Ground state of a quantum tree with five Dirichlet ends

The wires are AB, BC, CD, CE, CF, DG, EH, AO, AO, BO, DO, EO of length 1. On each, the Hamiltonian is −d²/dx². At an end marked O, ψ = 0. At the vertices A to H, ψ is continuous and its outgoing slopes add up to zero. Bound the lowest level λ₁.

Bounds are rounded outwards (lower ones down, upper ones up), and the tabulated energies are rounded up. Gaps come from the printed bounds.

The total length is 12, and cutting CF, DG or EH would isolate a part from O, so rearrangement onto an interval with one free end gives λ₁ ≥ π²/576 ≥ 0.0171.

The torsion function w solves −w″ = 1. Its vertex values, named after the vertices, obey Σ(own − neighbour's)/ℓ = Σℓ/2, summed over a vertex's wires, of lengths ℓ:

6A − 2B = 3
−2A + 6B − 2C = 3
−B + 4C − D − E − F = 2
−2C + 6D − 2G = 3
−2C + 6E − 2H = 3
−2C + 2F = 1
−2D + 2G = 1
−2E + 2H = 1

So (A, B, C, D, E, F, G, H) = (30, 51, 84, 68, 68, 97, 81, 81)/26.

wire | ℓ | w, with x from the first end | maximum | ∫w | ∫w²
AB | 1 | 15/13 + 17x/13 − x²/2 | 51/26 at B | 64/39 | 2.7487
BC | 1 | 51/26 + 23x/13 − x²/2 | 42/13 at C | 2.6795 | 7.3153
CD | 1 | 42/13 − 3x/26 − x²/2 | 42/13 at C | 3.0064 | 9.0714
CE | 1 | 42/13 − 3x/26 − x²/2 | 42/13 at C | 3.0064 | 9.0714
CF | 1 | 42/13 + x − x²/2 | 97/26 at F | 139/39 | 12.7250
DG | 1 | 34/13 + x − x²/2 | 81/26 at G | 115/39 | 8.7172
EH | 1 | 34/13 + x − x²/2 | 81/26 at H | 115/39 | 8.7172
AO | 1 | 15/13 − 17x/26 − x²/2 | 15/13 at A | 0.6603 | 0.5483
AO | 1 | 15/13 − 17x/26 − x²/2 | 15/13 at A | 0.6603 | 0.5483
BO | 1 | 51/26 − 19x/13 − x²/2 | 51/26 at B | 1.0641 | 1.4543
DO | 1 | 34/13 − 55x/26 − x²/2 | 34/13 at D | 1.3910 | 2.5064
EO | 1 | 34/13 − 55x/26 − x²/2 | 34/13 at E | 1.3910 | 2.5064

For a positive function, the least value of −w″/w is a lower bound (Barta), so λ₁ ≥ 1/max w ≥ 0.2680. As a trial state, w gives λ₁ ≤ ∫w/∫w² ≈ 24.962/65.930, at most 0.3787.

Grounding one more vertex (ψ = 0 there) gives a lowest level of at most λ₂. The new torsion function peaks at 7/2 for A, 11/4 for B, 3/2 for C, 5/2 for D, 5/2 for E, 101/42 for F, 3.151 for G and 3.151 for H. With C grounded it has A = 3/4, B = 3/4, D = 1, E = 1, F = 1/2, G = 3/2, H = 3/2 and peaks at G and at H, so Barta gives λ₂ ≥ 0.666.

The energy of w is 24.962/65.930 ≈ 0.3786, and its variance is 12/65.930 − 0.3786² ≈ 0.03867. Temple's bound is 0.3786 − 0.03867/(0.666 − 0.3786), so λ₁ ≥ 0.2440, no better than Barta's 0.2680. Each further step solves −v″ = w and replaces w by v. The table gives its energy and variance, and Temple's bound both with λ₂ ≥ 0.666 and with λ₂ ≥ 0.912, which an exact count of levels proves.

step | upper | variance | lower, with 0.666 | with 0.912 | smaller gap/upper | time so far
1 | 0.37861 | 0.03867 | 0.2440 | 0.3061 | 19% | <1 ms
2 | 0.36516 | 0.00081 | 0.3624 | 0.3636 | 0.43% | 2 ms
3 | 0.3645492 | 4.14×10⁻⁵ | 0.364411 | 0.364473 | 0.021% | 3 ms
4 | 0.3645156 | 2.4×10⁻⁶ | 0.3645076 | 0.3645112 | 0.0012% | 5 ms